Weighted clusters for the spin-1/2 Heisenberg model on the bilayer ruby lattice, J = (1, 1, 1)

Spins 1/2 sit on the infinite bilayer ruby lattice. Its 2D cell has twelve sites (A1 to A12), and A4(0,1) is A4 shifted by (0,1) cells. Each cell's 30 bonds form three symmetry classes:
class 1, J₁ = 1: A1–A3, A1–A9, A2–A4, A2–A5, A3–A9, A4–A5, A6–A8, A6–A12, A7–A10, A7–A11, A8–A12, A10–A11 (in a layer, making triangles)
class 2, J₂ = 1: A1–A2, A1–A4(0,1), A2–A9(−1,0), A3–A4(1,0), A3–A5, A5–A9(0,−1), A6–A10(1,0), A6–A11, A7–A8, A7–A12(−1,0), A8–A10(0,1), A11–A12(0,−1) (in a layer, making hexagons)
class 3, J₃ = 1: A1–A8, A2–A7, A3–A6, A4–A10, A5–A11, A9–A12 (rungs, making dimers)
H = Σ J Sᵢ·Sⱼ counts each bond once, with ħ = 1. Bound the ground-state energy per site, e.

Bounds are rounded outwards (lower ones down, upper ones up). Unless stated otherwise, gaps and percentages come from the printed numbers.

Let c₁, c₂, c₃ be the means of ⟨S·S⟩ over each class. Then e = c₁ + c₂ + 0.5 c₃. Adding angular momenta shows 2c₁ + 2c₂ + c₃ ≥ −7/4 on a five-arm star (A1, A2, A3, A8, A9, A4(0,1)). Multiplying by 0.5 gives e ≥ −0.8750.

Any state bounds e from above. These repeat a unit along the given cell vectors, perhaps with commuting or disjoint gates on top, so that interval arithmetic can evaluate them on the infinite lattice.
optimized unit | repeated by | e ≤
24 unentangled spins | (1,0) (1,−2) | −0.4583
24 spins with 60 commuting gates exp(−iθSᶻSᶻ), one a bond, in local axes | (1,0) (1,−2) | −0.6148
two 12-site clusters | (1,0) (1,−2) | −0.6027
two 12-site clusters joined by eight 3-site gates | (1,0) (1,−2) | −0.6489

For Anderson's cluster bound, spread one cell's total couplings, 12 for c₁, 12 for c₂ and 6 for c₃, over the matching terms in a cluster, to make an operator W. Averaged over its symmetry copies, ⟨W⟩ = 12e in the ground state, so e ≥ λ/12 for its lowest eigenvalue λ. The weights can be tuned, and other terms added with weights that cancel over equivalent places, since neither changes that average. These are six of 50 clusters tried with tuned weights, each the best trade-off of bound and simplicity in its size range, except IV, picked as a weaker contrast:
I, A1 with two of its five neighbours and four further sites: A1, A3, A9, A6, A12, A2(1,0), A4(1,0)
II, a class-3 bond with seven of its eight neighbours: A1, A8, A3, A6, A9, A12, A4(0,1), A10(0,1), A2
III, A1 with four of its five neighbours and six further sites: A1, A3, A9, A2, A4(0,1), A5, A5(0,1), A6, A12, A2(1,0), A4(1,0)
IV, a square with six of its ten neighbours and two further sites: A1, A2, A5, A3, A4, A9, A10, A12, A6, A7, A8, A11
V, a square with nine of its ten neighbours: A1, A3, A6, A8, A9, A12, A5, A11, A2, A7, A4(0,1), A10(0,1), A4(1,0)
VI, a square with its twelve neighbours: A1, A2, A7, A8, A3, A5, A6, A11, A4, A9, A10, A12, A4(0,1), A9(−1,0), A10(0,1), A12(−1,0)

The table has certified lower bounds on e, with the number of free weights in brackets. The gap is from a row's best bound to the best trial state's energy, relative to that energy's magnitude, 0.6489.
cluster | sites | bonds by class | equal weights | tuned weights | added pair terms | added four-site terms | gap | seconds
I | 7 | 5+2+2 | −1.0095 | −0.9016 (3) | −0.8975 (4) | −0.8975 (5) | 38% | <0.1
II | 9 | 6+3+4 | −0.9115 | −0.7653 (10) | −0.7576 (25) | not run | 17% | 0.5
III | 11 | 7+6+2 | −0.9111 | −0.7567 (6) | −0.7557 (18) | not run | 16% | 0.5
IV | 12 | 12+4+6 | −0.9568 | −0.8897 (2) | −0.8896 (3) | −0.8896 (12) | 37% | 0.9
V | 13 | 8+7+6 | −0.8292 | −0.7473 (18) | −0.7392 (63) | not run | 14% | 17
VI | 16 | 12+8+8 | −0.8234 | −0.7391 (7) | −0.7261 (17) | not run | 12% | 24
On VI, tuned weights close 48% of the gap from −0.8234 and added pair terms 7.4%. The 11 sites of III beat the 12 of IV by 0.1339.

Number the sites of VI from 1 to 16. Each row's terms share its weight evenly.
for | terms | equal weight | mean in a ground state of that W | tuned weight
c₁ | 1–5, 2–6, 3–8, 4–7 | 4 | −0.090 | 4.95
c₁ | 1–10, 2–9, 3–11, 4–12 | 4 | −0.158 | 4.71
c₁ | 5–10, 6–9, 7–12, 8–11 | 4 | −0.228 | 2.34
c₂ | 1–2, 3–4 | 3 | −0.279 | 5.91
c₂ | 1–13, 2–14, 3–16, 4–15 | 6 | −0.546 | 5.83
c₂ | 5–6, 7–8 | 3 | −0.551 | 0.26
c₃ | 1–4, 2–3 | 1.5 | −0.245 | 5.63
c₃ | 5–7, 6–8 | 1.5 | −0.288 | 0.25
c₃ | 9–11, 10–12 | 1.5 | −0.589 | 0.01
c₃ | 13–15, 14–16 | 1.5 | −0.352 | 0.11
Equal weights let c₂ be −0.551 on 5–6 but −0.279 on the equivalent 1–2. Tuning gives these two terms the weights 0.13 and 3.0, and both means become −0.377 in a mixture of the tuned W's lowest states. For total Sᶻ = 0, 1, 2, 3, 4, W's lowest levels are −8.8691, −8.7800, −8.6200, −8.2595, −7.7250, and no other sector goes below the least of them. With these rounded weights, interval Cholesky factorization proves W ≥ −8.8692, so e ≥ −0.7391.

That optimum still tells apart operators that the lattice makes equivalent. Added terms equalize the sets (a), (b) and (c) in turn, each the best of up to four tried, using five of the ten further free weights.
set | added terms | mean just before its turn | weight
(a) | S·S on 1–9, 2–10, 3–12, 4–11 | 0.128 | −0.34
(a) | S·S on 5–9, 6–10, 7–11, 8–12 | 0.044 | −1.41
(a) | S·S on 5–13, 6–14, 7–15, 8–16 | 0.136 | 1.75
(b) | S·S on 1–6, 2–5, 3–7, 4–8 | 0.116 | −1.6
(b) | S·S on 9–14, 10–13, 11–16, 12–15 | 0.160 | 1.6
(c) | S·S on 1–7, 2–8, 3–6, 4–5 | 0.124 | 0.61
(c) | S·S on 1–12, 2–11, 3–9, 4–10 | 0.121 | 0.22
(c) | S·S on 5–12, 6–11, 7–10, 8–9 | 0.051 | −0.83
The ten earlier weights are now 5.27, 5.74, 0.99, 6.07, 6.12, −0.19, 6.02, −0.07, 0.02, 0.03. With this rounding, W ≥ −8.7398, so e ≥ −0.7284, a gain of 0.0107. With unrounded weights, the three steps bring 45%, 34% and 21% of the gain. The table's −0.7261 comes from a separate certificate, with all 17 free weights tuned to seven decimals.

The best lower bound is the table's entry for VI with added pair terms, whose certificate isn't printed. So −0.7261 ≤ e ≤ −0.6489, which is 0.1906 to 0.2678 below the unentangled state's −0.4583. Diagonalizing 12 sites with periods (1,0) (0,1) gives an uncertified −0.6092, which the upper bound rules out for the infinite lattice.
uncertified mean | optimum of cluster VI | best trial state | difference × coefficient in e
c₁ | −0.1754 | −0.1494 | 0.0260
c₂ | −0.3714 | −0.3109 | 0.0605
c₃ | −0.3586 | −0.3774 | −0.0094
The last column adds up to 0.0771, which differs from cluster VI's gap of 0.0772 owing to rounding.

Retuning cluster V, without added terms, at other values of J₃ gives these bounds, beside its uncertified means:
J₃ | e ≥ | c₁ | c₂ | c₃
0.25 | −0.6427 | −0.19 | −0.43 | −0.16
0.5 | −0.6686 | −0.18 | −0.42 | −0.25
0.75 | −0.7042 | −0.18 | −0.41 | −0.32
1.25 | −0.7972 | −0.17 | −0.36 | −0.42
1.5 | −0.8533 | −0.16 | −0.34 | −0.47
2 | −0.9811 | −0.15 | −0.28 | −0.55
Used as a trial state at another J₃, the original ground state has energy e + (0.5 c₃)(J₃ − 1), which can't be below that row's bound. Since e ≤ −0.6489, J₃ = 2 gives c₃ ≥ (−0.9811 + 0.6489)/0.5 ≥ −0.665 and J₃ = 0.25 gives c₃ ≤ (−0.6427 + 0.6489)/(−0.375) ≤ −0.016.